Ground state of a quantum graph with one independent loop and six Dirichlet ends

The wires are AB, AC, CD, DE, DF, EG, HI, IJ, JK, JM, CO, IO, KO of length 1; EH, GH, KL, AO, EO, GO of length 2. On each, the Hamiltonian is −d²/dx². At an end marked O, ψ = 0. At the vertices A to M, ψ is continuous and its outgoing slopes add up to zero. Bound the lowest level λ₁.

Bounds are rounded outwards (lower ones down, upper ones up), and the tabulated energies are rounded up. Gaps come from the printed bounds.

The total length is 25, and cutting AB, DF, JM or KL would isolate a part from O, so rearrangement onto an interval with one free end gives λ₁ ≥ π²/2500 ≥ 0.00394.

The torsion function w solves −w″ = 1. Its vertex values, named after the vertices, obey Σ(own − neighbour's)/ℓ = Σℓ/2, summed over a vertex's wires, of lengths ℓ:

5A − 2B − 2C = 4
−2A + 2B = 1
−2A + 6C − 2D = 3
−2C + 6D − 2E − 2F = 3
−2D + 6E − 2G − H = 6
−2D + 2F = 1
−2E + 4G − H = 5
−E − G + 4H − 2I = 5
−2H + 6I − 2J = 3
−2I + 6J − 2K − 2M = 3
−2J + 5K − L = 4
−K + L = 2
−2J + 2M = 1

So (A, B, C, D, E, F, G, H, I, J, K, L, M) = (624, 697, 571, 870, 877, 943, 855, 936, 641, 768, 603, 895, 841)/146.

wire | ℓ | w, with x from the first end | maximum | ∫w | ∫w²
AB | 1 | 312/73 + x − x²/2 | 4.774 at B | 4.61 | 21.25
AC | 1 | 312/73 + 10x/73 − x²/2 | 4.283 at x = 10/73 | 4.18 | 17.45
CD | 1 | 571/146 + 186x/73 − x²/2 | 5.959 at D | 5.02 | 25.53
DE | 1 | 435/73 + 40x/73 − x²/2 | 6.109 at x = 40/73 | 6.07 | 36.80
DF | 1 | 435/73 + x − x²/2 | 6.459 at F | 6.29 | 39.61
EG | 1 | 877/146 + 51x/146 − x²/2 | 6.068 at x = 51/146 | 6.01 | 36.18
EH | 2 | 877/146 + 351x/292 − x²/2 | 6.729 at x = 351/292 | 13.08 | 85.67
GH | 2 | 855/146 + 373x/292 − x²/2 | 6.672 at x = 373/292 | 12.93 | 83.74
HI | 1 | 468/73 − 111x/73 − x²/2 | 6.411 at H | 5.48 | 30.42
IJ | 1 | 641/146 + 100x/73 − x²/2 | 5.260 at J | 4.91 | 24.16
JK | 1 | 384/73 − 46x/73 − x²/2 | 5.260 at J | 4.78 | 22.94
JM | 1 | 384/73 + x − x²/2 | 5.760 at M | 5.59 | 31.31
KL | 2 | 603/146 + 2x − x²/2 | 6.130 at L | 10.93 | 60.41
AO | 2 | 312/73 − 83x/73 − x²/2 | 4.274 at A | 4.94 | 15.29
CO | 1 | 571/146 − 249x/73 − x²/2 | 3.911 at C | 2.04 | 5.43
EO | 2 | 877/146 − 585x/292 − x²/2 | 6.007 at E | 6.67 | 28.33
GO | 2 | 855/146 − 563x/292 − x²/2 | 5.856 at G | 6.52 | 27.03
IO | 1 | 641/146 − 284x/73 − x²/2 | 4.390 at I | 2.28 | 6.80
KO | 1 | 603/146 − 265x/73 − x²/2 | 4.130 at K | 2.15 | 6.04

For a positive function, the least value of −w″/w is a lower bound (Barta), so λ₁ ≥ 1/max w ≥ 0.1486. As a trial state, w gives λ₁ ≤ ∫w/∫w² ≈ 114.5/604.4, at most 0.1895.

Grounding one more vertex (ψ = 0 there) gives a lowest level of at most λ₂. The new torsion function peaks at 6.357 for A, 6.515 for B, 6.040 for C, 225/38 for D, 5.685 for E, 6.022 for F, 5.724 for G, 73/14 for H, 247/43 for I, 6.097 for J, 6.279 for K, 6.520 for L and 6.268 for M. With H grounded it has A = 156/41, B = 353/82, C = 263/82, D = 177/41, E = 281/82, F = 395/82, G = 243/82, I = 23/14, J = 24/7, K = 45/14, L = 73/14, M = 55/14 and peaks at L, so Barta gives λ₂ ≥ 0.191.

With more digits, the energy of w is 114.487/604.403 ≈ 0.18942, and its variance is 25/604.403 − 0.18942² ≈ 0.00548. Temple's bound is 0.18942 − 0.00548/(0.191 − 0.18942), which leaves nothing. Each further step solves −v″ = w and replaces w by v. The table gives its energy and variance, and Temple's bound both with λ₂ ≥ 0.191 and with λ₂ ≥ 0.271, which an exact count of levels proves.

step | upper | variance | lower, with 0.191 | with 0.271 | smaller gap/upper | time so far
1 | 0.1895 | 0.00548 | no bound | 0.1222 | 36% | <1 ms
2 | 0.18633 | 0.0001265 | 0.1592 | 0.1848 | 0.82% | 4 ms
3 | 0.18593 | 2.24×10⁻⁵ | 0.18151 | 0.18566 | 0.15% | 7 ms
4 | 0.1858474 | 4.639×10⁻⁶ | 0.184947 | 0.185792 | 0.030% | 10 ms